Beyond T2 with three-electron density matrices: phosphine borane (H₃BPH₃) with P–H at 1.7 Å, (6e, 6o)

The model geometry is C3v, with these bond lengths in Å: B–P 1.93; B–H1, B–H2, B–H3 1.22; P–H4, P–H5, P–H6 1.41. Angles: H1–B–P 104°, H4–P–B 118°. Dihedrals: H1–B–P–H4 −60°, H2–B–P–H4 180°. From there P–H4, P–H5 and P–H6 are set to 1.7 Å, the pieces moving rigidly. H is the Coulomb Hamiltonian of 6 electrons in the 6 natural orbitals of a ¹A′ CASSCF/def2-SVP solution, with 10 inner orbitals (8 a′, 2 a″) kept full. This finite model is defined by its integrals in double precision, and its lower bounds say nothing about the continuum.

Orbitals (Cs labels; main atomic weights):
1 (a′): σ(P–H); H4/H5/H6 1s 39%, P 3p 36%
2 (a′): σ(P–H6); P 3p 44%, H6 1s 36%
3 (a″): σ(P–H4, P–H5); H4/H5 1s 54%, P 3p 44%
4 (a′): σ*(P–H); H4/H5/H6 1s 59%, P 3s 19%
5 (a′): σ*(P–H6); P 3p 49%, H6 1s 30%
6 (a″): σ*(P–H4, P–H5); P 3p 49%, H4/H5 1s 46%

The determinant Φ with occupations |222000⟩ lies at −368.6703 hartree. E is H's lowest singlet eigenvalue, in millihartree (mEh) from there, and −E will be called the correlation energy. How much of the gap that the two-electron conditions leave do the four three-electron conditions close, and which of them matter?

Energy bounds are rounded outwards (lower ones down, upper ones up). The gaps and percentages that follow come from the printed numbers.

⟨H⟩ is linear in the one- and two-electron density matrices (the moments), so its minimum under conditions that every state obeys is a lower bound, here certified in interval arithmetic. The minimizing moments are called the optimum. With annihilators a, occupations n = a†a and their total N, ⟨B†B⟩ ≥ 0 for any linear combination B of monomials aa (D), a†a† (Q) or a†a (G). For aaa (T1) or a†aa (T2), the three-electron terms cancel in ⟨B†B + BB†⟩ ≥ 0. The moments are spin-invariant, and obey the sum rules ⟨X(N − 6)⟩ = ⟨XS_z⟩ = 0 for X = 1 or a†a.

Full CI (95 ¹A′ functions) gives a state Ψ with the leading weights |222000⟩ 0.933, |112110⟩ 0.0099, |121101⟩ 0.0099, |202020⟩ 0.0074, |220002⟩ 0.0074, |211101⟩ 0.0047. Ψ proves E ≤ −68.5808 and is numerically exact, so a lower bound's gap to that is its own slack. With two-electron moments alone:
conditions | E ≥ | gap | gap over −E | seconds
DQG | −71.76 | 3.1792 | 4.6% | 0.1
DQG+T1 | −69.044 | 0.4632 | 0.68% | 0.3
DQG+T1+T2 | −68.6116 | 0.0308 | 0.045% | 1.1

T1 and T2 each ask only that a sum of two squares be positive. With three-electron moments as further unknowns, each square can be held positive alone: ⟨B†B⟩ ≥ 0 for B of type aaa (D3) and a†a†a† (Q3), which add up to T1, and a†aa (E3) and a†a†a (F3), which add up to T2. The sum rules, now also with X = a†a†aa, tie the 20 electron triples to the 15 pairs. The unknowns grow from 204 to 1,579, and the new conditions are matrices of these sizes, by spatial symmetry.
operators | a′ | a″
D3, Q3, spin 1/2 | 36 | 34
D3, Q3, spin 3/2 | 8 | 12
E3, F3, spin 1/2 | 112 | 104
E3, F3, spin 3/2 | 44 | 46

Each line below adds some of them to DQG+T1+T2. An eigenvalue is the least value of a condition's mean square over B with coefficients of norm 1, and the last column has those below −10⁻⁵ of the conditions left out, at the optimum found. That optimum is uncertified. Its three-electron moments do not enter ⟨H⟩ and need not be unique, so one violated inequality can sometimes be mended at no cost, even where the whole condition cannot.
added | E ≥ | gap over −E | share of the DQG+T1+T2 gap closed | seconds | eigenvalues
D3 and Q3 | −68.6116 | 0.045% | 0% | 5.9 | E3 −0.00056, F3 −0.00062
E3 | −68.5870 | 0.0090% | 80% | 6.8 | Q3 −0.00013, F3 −0.00015
F3 | −68.5878 | 0.010% | 77% | 7.7 | D3 −0.00006, E3 −0.00010
E3 and F3 | −68.5822 | 0.0020% | 95% | 9.0 | –
all four | −68.5820 | 0.0017% | 96% | 10 | –

With D3 and Q3, the optimum violates F3, for example on orbitals 1 [σ(P–H)], 2 [σ(P–H6)], 3 [σ(P–H4, P–H5)], 5 [σ*(P–H6)] and 6 [σ*(P–H4, P–H5)]. Take B₁ = a†₁↑a†₆↑a₃↓, B₂ = a†₁↑a†₅↑a₂↓, B₃ = a†₁↑a†₂↑a₅↓ and B₄ = a†₁↑a†₃↑a₆↓.
rounded mean of | Ψ | optimum
B₁†B₁ = (1−n₁↑)n₃↓(1−n₆↑) = n₃↓ − n₁↑n₃↓ − n₃↓n₆↑ + n₁↑n₃↓n₆↑ | 0.010271 | 0.010288
B₂†B₂ = (1−n₁↑)n₂↓(1−n₅↑) | 0.010271 | 0.010288
B₃†B₃ = (1−n₁↑)(1−n₂↑)n₅↓ | 0.000378 | 0.000344
B₄†B₄ = (1−n₁↑)(1−n₃↑)n₆↓ | 0.000378 | 0.000344
B₁†B₂ = −(1−n₁↑)a†₃↓a†₅↑a₆↑a₂↓ | −0.001890 | −0.001853
B₁†B₃ = (1−n₁↑)a†₂↑a†₃↓a₆↑a₅↓ | −0.000610 | −0.000609
B₁†B₄ = −(1−n₁↑)a†₃↑a†₃↓a₆↓a₆↑ | 0.001714 | 0.001735
B₂†B₃ = −(1−n₁↑)a†₂↑a†₂↓a₅↓a₅↑ | 0.001714 | 0.001735
B₂†B₄ = (1−n₁↑)a†₂↓a†₃↑a₆↓a₅↑ | −0.000610 | −0.000609
B₃†B₄ = −(1−n₁↑)a†₃↑a†₅↓a₆↓a₂↑ | −0.000138 | −0.000059
For B = B₁ − B₂ + 5B₃ − 5B₄, the last column gives ⟨B†B⟩ = 0.010288 + 0.010288 + 25×0.000344 + 25×0.000344 + 2×0.001853 − 10×0.000609 − 10×0.001735 − 10×0.001735 − 10×0.000609 + 50×0.000059 = −0.002448, against 0.003642 in Ψ. T2 lets this pass, because the optimum's ⟨BB†⟩ is about 46, which makes up for it. Imposing this 4×4 block alone gains next to nothing.

The optima can be compared with Ψ. In this selection, n with no arrow counts both spins, and S is an orbital's spin.
rounded mean of | Ψ | all four | DQG+T1+T2 | DQG
n₁ | 1.965 | 1.965 | 1.965 | 1.960
n₂, n₃ | 1.949 | 1.949 | 1.949 | 1.948
n₄ | 0.055 | 0.055 | 0.055 | 0.053
n₅, n₆ | 0.041 | 0.041 | 0.041 | 0.045
a†₅↑a†₅↓a₂↓a₂↑ | −0.087 | −0.087 | −0.087 | −0.100
a†₄↑a†₄↓a₁↓a₁↑ | −0.064 | −0.064 | −0.065 | −0.070
a†₄↑a†₄↓a₂↓a₂↑ | −0.062 | −0.062 | −0.062 | −0.054
S₄·S₅ | −0.011 | −0.011 | −0.011 | −0.011
S₁·S₂ | −0.009 | −0.009 | −0.009 | −0.007

So −68.5820 ≤ E ≤ −68.5808. The three-electron conditions divide the gap by about 0.0308/0.0012 = 26, for 9.1 times the run time.